# A lower bound for every wave function made of electron pairs in fixed orbitals: 6 electrons in 5 orbitals of cyanic acid

Cyanic acid (CHNO, SMILES OC#N). Bond lengths in Å: O–C 1.28; C–N 1.14. We keep 6 electrons in 5 localized RHF/cc-pVDZ orbitals, and freeze the other 16. Filled in the mean field: 1 = σ(O–C), 2 = sp(N), 3 = π(C–N). Empty: 4 = σ*(O–C), 5 = π*(C–N). Only h_pp and the Coulomb and exchange integrals are kept, as no others matter below.

H = Σ h_pq E_pq + ½ Σ (pq|rs) (E_pq E_rs − δ_qr E_ps), where E_pq = a†_p↑ a_q↑ + a†_p↓ a_q↓. It is defined by these rounded integrals, in millihartree, with h_pq = h_qp and (pq|rs) = (qp|rs) = (rs|pq). Any others are zero.
h11 = −3283, h22 = −2808, h33 = −2706, h44 = −1962, h55 = −2341
(11|11) = 876, (11|22) = 240, (11|33) = 360, (11|44) = 767, (11|55) = 446, (22|22) = 761, (22|33) = 498, (22|44) = 260, (22|55) = 478, (33|33) = 548, (33|44) = 385, (33|55) = 525, (44|44) = 734, (44|55) = 466, (55|55) = 547
(12|12) = 1, (13|13) = 10, (14|14) = 183, (15|15) = 21, (23|23) = 43, (24|24) = 5, (25|25) = 53, (34|34) = 15, (35|35) = 145, (45|45) = 37

Proved bounds are rounded outwards, the gaps between them come from the printed numbers, and a number after “at most” is rounded up. Means, estimates and other approximate numbers below are rounded one at a time, so a list of them can miss its exact total in the last digit, and one that shows as zero may just be small.

Let E be the lowest energy of 6 electrons among states in which each of these orbitals is either empty or doubly occupied (seniority zero). They include perfect pairing, the antisymmetrized geminal power and pair coupled cluster in these orbitals, so a lower bound on E limits the expectation value of H in any of those wave functions.

## Pairs as hard-core bosons

Let b_p = a_p↓ a_p↑ and N_p = b_p†b_p, which is 0 or 1. The b of different orbitals commute, and b_p b_p† = 1 − N_p. On these states
H = Σ_p (2 h_pp + (pp|pp)) N_p + Σ_{p<q} (4 (pp|qq) − 2 K_pq) N_p N_q + Σ_{p<q} K_pq (b_p†b_q + b_q†b_p),
with K_pq = (pq|pq). Count departures from the mean-field state Φ by x_i = 1 − N_i for its filled orbitals and x_a = N_a for its empty ones. Then the first two sums are
D = −11125 + 3312 x1 + 1991 x2 + 1538 x3 + 2052 x4 + 1223 x5 + 958 x1x2 + 1420 x1x3 − 2702 x1x4 − 1742 x1x5 + 1906 x2x3 − 1030 x2x4 − 1806 x2x5 − 1510 x3x4 − 1810 x3x5 + 1790 x4x5

## A trial state

Moving a pair from i to a raises D by some Δ. If that were the only excitation, it would have the amplitude −t, with t = K/(Δ/2 + √(Δ²/4 + K²)), and would lower the energy by K t. These are the main ones.

| i → a | K | Δ | t | K t |
| --- | --- | --- | --- | --- |
| 1 → 4 | 183 | 2662 | 0.0684 | 12.5 |
| 1 → 5 | 21 | 2793 | 0.008 | 0.2 |
| 2 → 4 | 5 | 3013 | 0.002 | 0.0 |
| 2 → 5 | 53 | 1408 | 0.038 | 2.0 |
| 3 → 4 | 15 | 2080 | 0.007 | 0.1 |
| 3 → 5 | 145 | 951 | 0.149 | 21.6 |

Tuning the amplitudes numerically for the lowest energy gives
ψ = exp(−0.07 b4†b1 − 0.01 b5†b1 − 0.03 b5†b2 − 0.15 b5†b3) Φ.
Summing exactly over its 7 configurations gives ⟨x⟩ ≈ (0.005, 0.001, 0.022, 0.005, 0.023). D has the mean −11089.6 and the hops −71.0, both rounded up, so E ≤ −11160.6.

## A nearly linear bound on D

The squares will need a positive multiple of each x, so first get rid of most of D's products. They are large, but they are nearly those of the square of the total charge. With y_i = −x_i and y_a = x_a, the sum Σ y is zero, so we may subtract (Σ λ_p y_p)(Σ y). That takes λ_p + λ_q from the coefficient of each y_p y_q, and λ_p from that of x_p, as x² = x. If every y_p y_q had the same coefficient, taking each λ to be half of it would remove them all. In general we tune the λ numerically for the best final bound, together with the bounds on the products that remain. That tuning allows the square of any combination of the b, or of the b†, and not only the simpler squares in the next section. Tuning the λ, with general squares and nothing rounded, reaches a lower bound of about −11161.1 (computed, not proved). With
λ = (676, 282, 744, 766, 1066),
D = −11125 + 2636 x1 + 1709 x2 + 794 x3 + 1286 x4 + 157 x5 − 1260 x1x4 + 880 x2x3 + 18 x2x4 − 458 x2x5 − 42 x4x5
Keep each positive product k_ia x_i x_a whose filled and empty orbitals are joined by a hop, and drop the other positive products. Bound each negative one by its own x, using x_p (1 − x_q) ≥ 0:
−1260 x1x4 ≥ −487 x1 − 773 x4, −458 x2x5 ≥ −458 x2, −42 x4x5 ≥ −42 x4
That leaves
D ≥ −11125 + 2149 x1 + 1251 x2 + 794 x3 + 471 x4 + 157 x5 + 18 x2x4

## Squares that vanish to first order

To first order in its amplitudes, a state like ψ is annihilated by B_i = b_i† + Σ_a t_ia b_a† and by B_a = b_a + Σ_i t_ia b_i. Subtract Σ z_p B_p†B_p from H. Subtract the square of b_i†b_a + t_ia too, with the weight k_ia, which uses up a kept product and costs k_ia t_ia². That removes the hop between i and a exactly if t_ia = K_ia/(z_i + z_a + k_ia). The squares of the B also contain z_p x_p + r_p (1 − x_p), where r_p = Σ_q z_q t_pq², which we round up, and the r are what lowers the bound. A hop c between two filled or two empty orbitals becomes a square when |c| (x_p + x_q) is added, so that is taken from the x too. The z should be as large as all this allows. Subtracting μ Σ y trades the filled orbitals' coefficients against the empty ones'. The numerically tuned value μ = −311 leaves room for
z = (1832, 899, 445, 756, 446)
B1 = b1† + (183/2588) b4† + (21/2278) b5†
B2 = b2† + (5/1673) b4† + (53/1345) b5†
B3 = b3† + (15/1201) b4† + (145/891) b5†
B4 = b4 + (183/2588) b1 + (5/1673) b2 + (15/1201) b3
B5 = b5 + (21/2278) b1 + (53/1345) b2 + (145/891) b3

The squares' cross terms also change the hops between two filled or two empty orbitals, to c = K_pq − Σ_s z_s t_ps t_qs. The table below adds up their unrounded sizes for each orbital, and rounds up. The c are about
0.7 for 1–2, 8.7 for 1–3, 40.1 for 2–3, 34.8 for 4–5

| orbital | coefficient of x, with μ | z | r | sizes of its leftover hops | what is left |
| --- | --- | --- | --- | --- | --- |
| 1 | 1838 | 1832 | 3.82 | 9.4 | 0.42 |
| 2 | 940 | 899 | 0.7 | 40.8 | 0.9 |
| 3 | 483 | 445 | 11.93 | 48.8 | 1.13 |
| 4 | 782 | 756 | 9.24 | 34.8 | 0.44 |
| 5 | 468 | 446 | 13.34 | 34.8 | 0.54 |

No leftover is negative. The terms k t² add up to at most 0.01. Hence E ≥ −11125 − 3.82 − 0.7 − 11.93 − 9.24 − 13.34 − 0.01 = −11164.04.

The lower bound is at most 3.5 below the upper bound. Evaluating each nonnegative part in ψ shows where that slack lies.

| part | slack |
| --- | --- |
| the squares for the filled orbitals | 0.2 |
| the squares for the empty orbitals | 0.3 |
| the squares for the leftover hops | 2.5 |
| the squares of the b_i†b_a + t | 0.0 |
| the products that were dropped or bounded | 0.2 |
| the leftover terms in x, and rounding | 0.1 |
| rounding of the total and of the rows above | 0.2 |

## Putting the other hops to work

A hop K between two filled or two empty orbitals was paid for by the plain square of b_p + b_q or its adjoint, which doesn't vanish on ψ. Use the square of B_p + B_q instead. It pays for part of the main hops as well, and should win back up to about K Σ_s (t_ps + t_qs)².

| hop | K | estimated gain |
| --- | --- | --- |
| 1–2 | 1 | 0.0 |
| 1–3 | 10 | 0.4 |
| 2–3 | 43 | 1.8 |
| 4–5 | 37 | 1.4 |

Do this for 1–3, 2–3 and 4–5, and skip any hop whose estimate is under 5% of the largest. So subtract Σ Z_pq B_p†B_q, where the matrix Z has z on its diagonal and these K off it, and is positive definite. The amplitudes must now solve Σ_j Z_ij t_ja + Σ_b t_ib Z_ba + k_ia t_ia = K_ia, and r_p = Σ t_pq Z_qs t_sp. With μ = −318, take
z = (1832, 930, 482, 796, 485)
B1 = b1† + 0.0695 b4† + 0.0073 b5†
B2 = b2† + 0.002 b4† + 0.0329 b5†
B3 = b3† + 0.0068 b4† + 0.1481 b5†
B4 = b4 + 0.0695 b1 + 0.002 b2 + 0.0068 b3
B5 = b5 + 0.0073 b1 + 0.0329 b2 + 0.1481 b3

The squares' cross terms also change the hops between two filled or two empty orbitals, to c = K_pq − Z_pq − Σ t_ps Z_su t_uq. The table below adds up their unrounded sizes for each orbital, and rounds up. The c are about
0.7 for 1–2, −1.3 for 1–3, −2.4 for 2–3, −1.6 for 4–5

| orbital | coefficient of x, with μ | z | r | sizes of its leftover hops | what is left |
| --- | --- | --- | --- | --- | --- |
| 1 | 1831 | 1832 | 3.91 | 2 | 0.91 |
| 2 | 933 | 930 | 0.54 | 3.1 | 0.44 |
| 3 | 476 | 482 | 10.75 | 3.7 | 1.05 |
| 4 | 789 | 796 | 8.89 | 1.7 | 0.19 |
| 5 | 475 | 485 | 12.12 | 1.7 | 0.42 |

No leftover is negative. Rounding the amplitudes leaves hops between filled and empty orbitals whose sizes add up to at most 0.16. The terms k t² add up to at most 0.01. Hence E ≥ −11125 − 3.91 − 0.54 − 10.75 − 8.89 − 12.12 − 0.16 − 0.01 = −11161.38.

The lower bound is at most 0.8 below the upper bound. Evaluating each nonnegative part in ψ shows where that slack lies.

| part | slack |
| --- | --- |
| the squares for the filled orbitals | 0.1 |
| the squares for the empty orbitals | 0.1 |
| the squares for the leftover hops | 0.1 |
| the squares of the b_i†b_a + t | 0.0 |
| the products that were dropped or bounded | 0.2 |
| the leftover terms in x, and rounding | 0.2 |
| rounding of the total and of the rows above | 0.1 |

## Testing a natural-orbital functional

Piris's functional PNOF7 prescribes the means of x_p x_q and b_p†b_q directly, without a wave function. Pair the orbitals as 1–4 and 3–5, and let φ_p = √(⟨x_p⟩(1 − ⟨x_p⟩)). The two orbitals of a pair are excited together, with ⟨b_i†b_a⟩ = −φ_i. Orbitals of different pairs are excited independently, and yet have ⟨b_p†b_q⟩ = −φ_p φ_q. With ⟨x⟩ = 0.005 and 0.023 for the pairs, which is near its minimum, and 0 for any other orbital, its energy is about −11160.9. That is above the proved bound, so this test doesn't rule these means out.

## Result

So, rounding outwards, −11161.4 ≤ E ≤ −11160.6 is proved for this Hamiltonian. The window is 0.8 millihartree wide, against the 35.6 by which the upper bound lies below the mean-field determinant. Diagonalizing in floating point gives E ≈ −11160.8, which isn't part of the proof.

# The same method for 6 electrons in 5 orbitals of cyanic acid with its O–C bond stretched to 2.05 Å

Cyanic acid (CHNO, SMILES OC#N), with its O–C bond stretched from 1.28 to 2.05 Å. Bond lengths in Å: C–N 1.14. We keep 6 electrons in 5 localized RHF/cc-pVDZ orbitals, and freeze the other 16. Filled in the mean field: 1 = σ(O–C), 2 = sp(N), 3 = π(C–N). Empty: 4 = σ*(O–C), 5 = π*(C–N). Only h_pp and the Coulomb and exchange integrals are kept, as no others matter below.

H = Σ h_pq E_pq + ½ Σ (pq|rs) (E_pq E_rs − δ_qr E_ps), where E_pq = a†_p↑ a_q↑ + a†_p↓ a_q↓. It is defined by these rounded integrals, in millihartree, with h_pq = h_qp and (pq|rs) = (qp|rs) = (rs|pq). Any others are zero.
h11 = −2213, h22 = −2769, h33 = −2596, h44 = −1927, h55 = −2249
(11|11) = 542, (11|22) = 219, (11|33) = 317, (11|44) = 546, (11|55) = 357, (22|22) = 759, (22|33) = 485, (22|44) = 226, (22|55) = 498, (33|33) = 540, (33|44) = 317, (33|55) = 532, (44|44) = 592, (44|55) = 354, (55|55) = 557
(12|12) = 3, (13|13) = 13, (14|14) = 201, (15|15) = 28, (23|23) = 41, (24|24) = 13, (25|25) = 59, (34|34) = 11, (35|35) = 153, (45|45) = 24

Let E be the lowest energy of 6 electrons among states in which each of these orbitals is either empty or doubly occupied (seniority zero).

## Pairs as hard-core bosons

On these states
H = Σ_p (2 h_pp + (pp|pp)) N_p + Σ_{p<q} (4 (pp|qq) − 2 K_pq) N_p N_q + Σ_{p<q} K_pq (b_p†b_q + b_q†b_p),
with K_pq = (pq|pq). Count departures from the mean-field state Φ by x_i = 1 − N_i for its filled orbitals and x_a = N_a for its empty ones. Then the first two sums are
D = −9345 + 1772 x1 + 2051 x2 + 1552 x3 + 644 x4 + 1127 x5 + 870 x1x2 + 1242 x1x3 − 1782 x1x4 − 1372 x1x5 + 1858 x2x3 − 878 x2x4 − 1874 x2x5 − 1246 x3x4 − 1822 x3x5 + 1368 x4x5

## A trial state

| i → a | K | Δ | t | K t |
| --- | --- | --- | --- | --- |
| 1 → 4 | 201 | 634 | 0.2903 | 58.4 |
| 1 → 5 | 28 | 1527 | 0.018 | 0.5 |
| 2 → 4 | 13 | 1817 | 0.007 | 0.1 |
| 2 → 5 | 59 | 1304 | 0.045 | 2.7 |
| 3 → 4 | 11 | 950 | 0.012 | 0.1 |
| 3 → 5 | 153 | 857 | 0.173 | 26.5 |

Tuning the amplitudes numerically for the lowest energy gives
ψ = exp(−0.29 b4†b1 − 0.01 b5†b1 − 0.01 b4†b2 − 0.04 b5†b2 − 0.17 b5†b3) Φ.
Summing exactly over its 9 configurations gives ⟨x⟩ ≈ (0.078, 0.002, 0.028, 0.078, 0.030). D has the mean −9269.48 and the hops −162.59, both rounded up, so E ≤ −9432.0.

## A nearly linear bound on D

With y_i = −x_i and y_a = x_a, the sum Σ y is zero, so we may subtract (Σ λ_p y_p)(Σ y). Tuning the λ, with general squares and nothing rounded, reaches a lower bound of about −9432.8 (computed, not proved). With
λ = (396, 478, 846, 400, 976),
D = −9345 + 1376 x1 + 1573 x2 + 706 x3 + 244 x4 + 151 x5 − 4 x1x2 − 986 x1x4 + 534 x2x3 − 420 x2x5 − 8 x4x5
Drop the positive products. Bound each negative one by its own x, using x_p (1 − x_q) ≥ 0:
−4 x1x2 ≥ −4 x2, −986 x1x4 ≥ −684 x1 − 302 x4, −420 x2x5 ≥ −420 x2, −8 x4x5 ≥ −8 x5
That leaves
D ≥ −9345 + 692 x1 + 1149 x2 + 706 x3 − 58 x4 + 143 x5

## Squares that vanish to first order

Subtract Σ z_p B_p†B_p from H. That removes the hop between i and a exactly if t_ia = K_ia/(z_i + z_a). The numerically tuned value μ = −362 leaves room for
z = (349, 750, 316, 316, 498)
B1 = b1† + (201/665) b4† + (28/847) b5†
B2 = b2† + (13/1066) b4† + (59/1248) b5†
B3 = b3† + (11/632) b4† + (153/814) b5†
B4 = b4 + (201/665) b1 + (13/1066) b2 + (11/632) b3
B5 = b5 + (28/847) b1 + (59/1248) b2 + (153/814) b3

The squares' cross terms also change the hops between two filled or two empty orbitals, to c = K_pq − Σ_s z_s t_ps t_qs. The table below adds up their unrounded sizes for each orbital, and rounds up. The c are about
1.1 for 1–2, 8.2 for 1–3, 36.5 for 2–3, 19.0 for 4–5

| orbital | coefficient of x, with μ | z | r | sizes of its leftover hops | what is left |
| --- | --- | --- | --- | --- | --- |
| 1 | 330 | 349 | 29.42 | 9.4 | 1.02 |
| 2 | 787 | 750 | 1.17 | 37.6 | 0.57 |
| 3 | 344 | 316 | 17.69 | 44.8 | 0.89 |
| 4 | 304 | 316 | 32.1 | 19.1 | 1 |
| 5 | 505 | 498 | 13.23 | 19.1 | 1.13 |

No leftover is negative. Hence E ≥ −9345 − 29.42 − 1.17 − 17.69 − 32.1 − 13.23 = −9438.61.

The lower bound is at most 6.7 below the upper bound.

| part | slack |
| --- | --- |
| the squares for the filled orbitals | 0.5 |
| the squares for the empty orbitals | 0.7 |
| the squares for the leftover hops | 4.7 |
| the products that were dropped or bounded | 0.4 |
| the leftover terms in x, and rounding | 0.3 |
| rounding of the total and of the rows above | 0.1 |

## Putting the other hops to work

A hop K between two filled or two empty orbitals was paid for by the plain square of b_p + b_q or its adjoint, which doesn't vanish on ψ. Use the square of B_p + B_q instead.

| hop | K | estimated gain |
| --- | --- | --- |
| 1–2 | 3 | 0.3 |
| 1–3 | 13 | 2.0 |
| 2–3 | 41 | 2.3 |
| 4–5 | 24 | 3.8 |

Do this for 1–2, 1–3, 2–3 and 4–5. So subtract Σ Z_pq B_p†B_q, where the matrix Z has z on its diagonal and these K off it, and is positive definite. The amplitudes must now solve Σ_j Z_ij t_ja + Σ_b t_ib Z_ba = K_ia, and r_p = Σ t_pq Z_qs t_sp. With μ = −375, take
z = (341, 769, 339, 342, 526)
B1 = b1† + 0.2934 b4† + 0.0214 b5†
B2 = b2† + 0.0099 b4† + 0.0398 b5†
B3 = b3† + 0.0038 b4† + 0.1746 b5†
B4 = b4 + 0.2934 b1 + 0.0099 b2 + 0.0038 b3
B5 = b5 + 0.0214 b1 + 0.0398 b2 + 0.1746 b3

The squares' cross terms also change the hops between two filled or two empty orbitals, to c = K_pq − Z_pq − Σ t_ps Z_su t_uq. The table below adds up their unrounded sizes for each orbital, and rounds up. The c are about
−1.7 for 1–2, −3.6 for 1–3, −3.7 for 2–3, −3.4 for 4–5

| orbital | coefficient of x, with μ | z | r | sizes of its leftover hops | what is left |
| --- | --- | --- | --- | --- | --- |
| 1 | 317 | 341 | 29.99 | 5.4 | 0.59 |
| 2 | 774 | 769 | 0.89 | 5.5 | 0.39 |
| 3 | 331 | 339 | 16.08 | 7.3 | 0.78 |
| 4 | 317 | 342 | 29.49 | 3.5 | 0.99 |
| 5 | 518 | 526 | 12.39 | 3.5 | 0.89 |

No leftover is negative. Rounding the amplitudes leaves hops between filled and empty orbitals whose sizes add up to at most 0.08. Hence E ≥ −9345 − 29.99 − 0.89 − 16.08 − 29.49 − 12.39 − 0.08 = −9433.92.

The lower bound is at most 2.0 below the upper bound.

| part | slack |
| --- | --- |
| the squares for the filled orbitals | 0.1 |
| the squares for the empty orbitals | 0.2 |
| the squares for the leftover hops | 0.9 |
| the products that were dropped or bounded | 0.4 |
| the leftover terms in x, and rounding | 0.3 |
| rounding of the total and of the rows above | 0.1 |

## Testing a natural-orbital functional

Piris's functional PNOF7 prescribes the means of x_p x_q and b_p†b_q directly, without a wave function. Pair the orbitals as 1–4 and 3–5, and let φ_p = √(⟨x_p⟩(1 − ⟨x_p⟩)). With ⟨x⟩ = 0.086 and 0.037 for the pairs, which is near its minimum, and 0 for any other orbital, its energy is about −9437.3. That is below the bound, so no paired state has these means, and some part of the proof must be negative for them.

| part | value for PNOF7 |
| --- | --- |
| the squares for the filled orbitals | −1.8 |
| the squares for the empty orbitals | −4.1 |
| the squares for the leftover hops | 1.9 |
| the products that were dropped or bounded | 0.3 |
| the leftover terms in x, and rounding | 0.3 |

## Result

So, rounding outwards, −9434.0 ≤ E ≤ −9432.0 is proved for this Hamiltonian. The window is 2.0 millihartree wide, against the 87 by which the upper bound lies below the mean-field determinant. Diagonalizing in floating point gives E ≈ −9432.1, which isn't part of the proof.

# The same method for 6 electrons in 5 orbitals of cyanic acid with its O–C bond stretched to 2.95 Å

Cyanic acid (CHNO, SMILES OC#N), with its O–C bond stretched from 1.28 to 2.95 Å. Bond lengths in Å: C–N 1.14. We keep 6 electrons in 5 localized RHF/cc-pVDZ orbitals, and freeze the other 16. Filled in the mean field: 1 = σ(O–C), 2 = sp(N), 3 = π(C–N). Empty: 4 = σ*(O–C), 5 = π*(C–N). Only h_pp and the Coulomb and exchange integrals are kept, as no others matter below.

H = Σ h_pq E_pq + ½ Σ (pq|rs) (E_pq E_rs − δ_qr E_ps), where E_pq = a†_p↑ a_q↑ + a†_p↓ a_q↓. It is defined by these rounded integrals, in millihartree, with h_pq = h_qp and (pq|rs) = (qp|rs) = (rs|pq). Any others are zero.
h11 = −1965, h22 = −2710, h33 = −2539, h44 = −1713, h55 = −2183
(11|11) = 454, (11|22) = 215, (11|33) = 311, (11|44) = 433, (11|55) = 351, (22|22) = 742, (22|33) = 482, (22|44) = 209, (22|55) = 489, (33|33) = 539, (33|44) = 260, (33|55) = 530, (44|44) = 513, (44|55) = 288, (55|55) = 556
(12|12) = 7, (13|13) = 18, (14|14) = 204, (15|15) = 36, (23|23) = 42, (24|24) = 27, (25|25) = 57, (34|34) = 8, (35|35) = 152, (45|45) = 18

Let E be the lowest energy of 6 electrons among states in which each of these orbitals is either empty or doubly occupied (seniority zero).

## Pairs as hard-core bosons

On these states
H = Σ_p (2 h_pp + (pp|pp)) N_p + Σ_{p<q} (4 (pp|qq) − 2 K_pq) N_p N_q + Σ_{p<q} K_pq (b_p†b_q + b_q†b_p),
with K_pq = (pq|pq). Count departures from the mean-field state Φ by x_i = 1 − N_i for its filled orbitals and x_a = N_a for its empty ones. Then the first two sums are
D = −8795 + 1422 x1 + 1988 x2 + 1487 x3 + 217 x4 + 1180 x5 + 846 x1x2 + 1208 x1x3 − 1324 x1x4 − 1332 x1x5 + 1844 x2x3 − 782 x2x4 − 1842 x2x5 − 1024 x3x4 − 1816 x3x5 + 1116 x4x5

## A trial state

| i → a | K | Δ | t | K t |
| --- | --- | --- | --- | --- |
| 1 → 4 | 204 | 315 | 0.491 | 100.2 |
| 1 → 5 | 36 | 1270 | 0.028 | 1.0 |
| 2 → 4 | 27 | 1423 | 0.019 | 0.5 |
| 2 → 5 | 57 | 1326 | 0.0429 | 2.4 |
| 3 → 4 | 8 | 680 | 0.012 | 0.1 |
| 3 → 5 | 152 | 851 | 0.173 | 26.3 |

Tuning the amplitudes numerically for the lowest energy gives
ψ = exp(−0.49 b4†b1 − 0.02 b5†b1 − 0.02 b4†b2 − 0.04 b5†b2 − 0.17 b5†b3) Φ.
Summing exactly over its 9 configurations gives ⟨x⟩ ≈ (0.194, 0.002, 0.028, 0.194, 0.030). D has the mean −8707.48 and the hops −216.67, both rounded up, so E ≤ −8924.1.

## A nearly linear bound on D

With y_i = −x_i and y_a = x_a, the sum Σ y is zero, so we may subtract (Σ λ_p y_p)(Σ y). Tuning the λ, with general squares and nothing rounded, reaches a lower bound of about −8926.1 (computed, not proved). With
λ = (362, 604, 846, 178, 970),
D = −8795 + 1060 x1 + 1384 x2 + 641 x3 + 39 x4 + 210 x5 − 120 x1x2 − 784 x1x4 + 394 x2x3 − 268 x2x5 − 32 x4x5
Drop the positive products. Bound each negative one by its own x, using x_p (1 − x_q) ≥ 0:
−120 x1x2 ≥ −120 x2, −784 x1x4 ≥ −522 x1 − 262 x4, −268 x2x5 ≥ −268 x2, −32 x4x5 ≥ −32 x5
That leaves
D ≥ −8795 + 538 x1 + 996 x2 + 641 x3 − 223 x4 + 178 x5

## Squares that vanish to first order

Subtract Σ z_p B_p†B_p from H. That removes the hop between i and a exactly if t_ia = K_ia/(z_i + z_a). The numerically tuned value μ = −388 leaves room for
z = (192, 571, 226, 204, 564)
B1 = b1† + (204/396) b4† + (36/756) b5†
B2 = b2† + (27/775) b4† + (57/1135) b5†
B3 = b3† + (8/430) b4† + (152/790) b5†
B4 = b4 + (204/396) b1 + (27/775) b2 + (8/430) b3
B5 = b5 + (36/756) b1 + (57/1135) b2 + (152/790) b3

The squares' cross terms also change the hops between two filled or two empty orbitals, to c = K_pq − Σ_s z_s t_ps t_qs. The table below adds up their unrounded sizes for each orbital, and rounds up. The c are about
2.0 for 1–2, 10.9 for 1–3, 36.4 for 2–3, 11.5 for 4–5

| orbital | coefficient of x, with μ | z | r | sizes of its leftover hops | what is left |
| --- | --- | --- | --- | --- | --- |
| 1 | 150 | 192 | 55.42 | 12.9 | 0.52 |
| 2 | 608 | 571 | 1.68 | 38.5 | 0.18 |
| 3 | 253 | 226 | 20.95 | 47.3 | 0.65 |
| 4 | 165 | 204 | 51.73 | 11.5 | 1.23 |
| 5 | 566 | 564 | 10.25 | 11.5 | 0.75 |

No leftover is negative. Hence E ≥ −8795 − 55.42 − 1.68 − 20.95 − 51.73 − 10.25 = −8935.03.

The lower bound is at most 11.0 below the upper bound.

| part | slack |
| --- | --- |
| the squares for the filled orbitals | 0.7 |
| the squares for the empty orbitals | 1.2 |
| the squares for the leftover hops | 7.2 |
| the products that were dropped or bounded | 1.3 |
| the leftover terms in x, and rounding | 0.4 |
| rounding of the total and of the rows above | 0.2 |

## Putting the other hops to work

A hop K between two filled or two empty orbitals was paid for by the plain square of b_p + b_q or its adjoint, which doesn't vanish on ψ. Use the square of B_p + B_q instead.

| hop | K | estimated gain |
| --- | --- | --- |
| 1–2 | 7 | 2.2 |
| 1–3 | 18 | 6.2 |
| 2–3 | 42 | 2.6 |
| 4–5 | 18 | 6.6 |

Do this for 1–2, 1–3, 2–3 and 4–5. So subtract Σ Z_pq B_p†B_q, where the matrix Z has z on its diagonal and these K off it, and is positive definite. The amplitudes must now solve Σ_j Z_ij t_ja + Σ_b t_ib Z_ba = K_ia, and r_p = Σ t_pq Z_qs t_sp. With μ = −381, take
z = (201, 607, 270, 203, 564)
B1 = b1† + 0.5036 b4† + 0.0306 b5†
B2 = b2† + 0.0287 b4† + 0.0416 b5†
B3 = b3† − 0.0116 b4† + 0.1797 b5†
B4 = b4 + 0.5036 b1 + 0.0287 b2 − 0.0116 b3
B5 = b5 + 0.0306 b1 + 0.0416 b2 + 0.1797 b3

The squares' cross terms also change the hops between two filled or two empty orbitals, to c = K_pq − Z_pq − Σ t_ps Z_su t_uq. The table below adds up their unrounded sizes for each orbital, and rounds up. The c are about
−4.0 for 1–2, −3.5 for 1–3, −4.2 for 2–3, −5.2 for 4–5

| orbital | coefficient of x, with μ | z | r | sizes of its leftover hops | what is left |
| --- | --- | --- | --- | --- | --- |
| 1 | 157 | 201 | 52.57 | 7.6 | 0.97 |
| 2 | 615 | 607 | 1.19 | 8.3 | 0.89 |
| 3 | 260 | 270 | 18.17 | 7.8 | 0.37 |
| 4 | 158 | 203 | 51.48 | 5.3 | 1.18 |
| 5 | 559 | 564 | 10.81 | 5.3 | 0.51 |

No leftover is negative. Rounding the amplitudes leaves hops between filled and empty orbitals whose sizes add up to at most 0.11. Hence E ≥ −8795 − 52.57 − 1.19 − 18.17 − 51.48 − 10.81 − 0.11 = −8929.33.

The lower bound is at most 5.3 below the upper bound.

| part | slack |
| --- | --- |
| the squares for the filled orbitals | 0.2 |
| the squares for the empty orbitals | 0.4 |
| the squares for the leftover hops | 2.6 |
| the products that were dropped or bounded | 1.3 |
| the leftover terms in x, and rounding | 0.6 |
| rounding of the total and of the rows above | 0.2 |

## Testing a natural-orbital functional

Piris's functional PNOF7 prescribes the means of x_p x_q and b_p†b_q directly, without a wave function. Pair the orbitals as 1–4 and 3–5, and let φ_p = √(⟨x_p⟩(1 − ⟨x_p⟩)). With ⟨x⟩ = 0.21 and 0.042 for the pairs, which is near its minimum, and 0 for any other orbital, its energy is about −8933.6. That is below the bound, so no paired state has these means, and some part of the proof must be negative for them.

| part | value for PNOF7 |
| --- | --- |
| the squares for the filled orbitals | −4.8 |
| the squares for the empty orbitals | −5.8 |
| the squares for the leftover hops | 4.7 |
| the products that were dropped or bounded | 1.1 |
| the leftover terms in x, and rounding | 0.6 |
| rounding of the total and of the rows above | −0.1 |

## Result

So, rounding outwards, −8929.4 ≤ E ≤ −8924.1 is proved for this Hamiltonian. The window is 5.3 millihartree wide, against the 129.1 by which the upper bound lies below the mean-field determinant. Diagonalizing in floating point gives E ≈ −8924.2, which isn't part of the proof.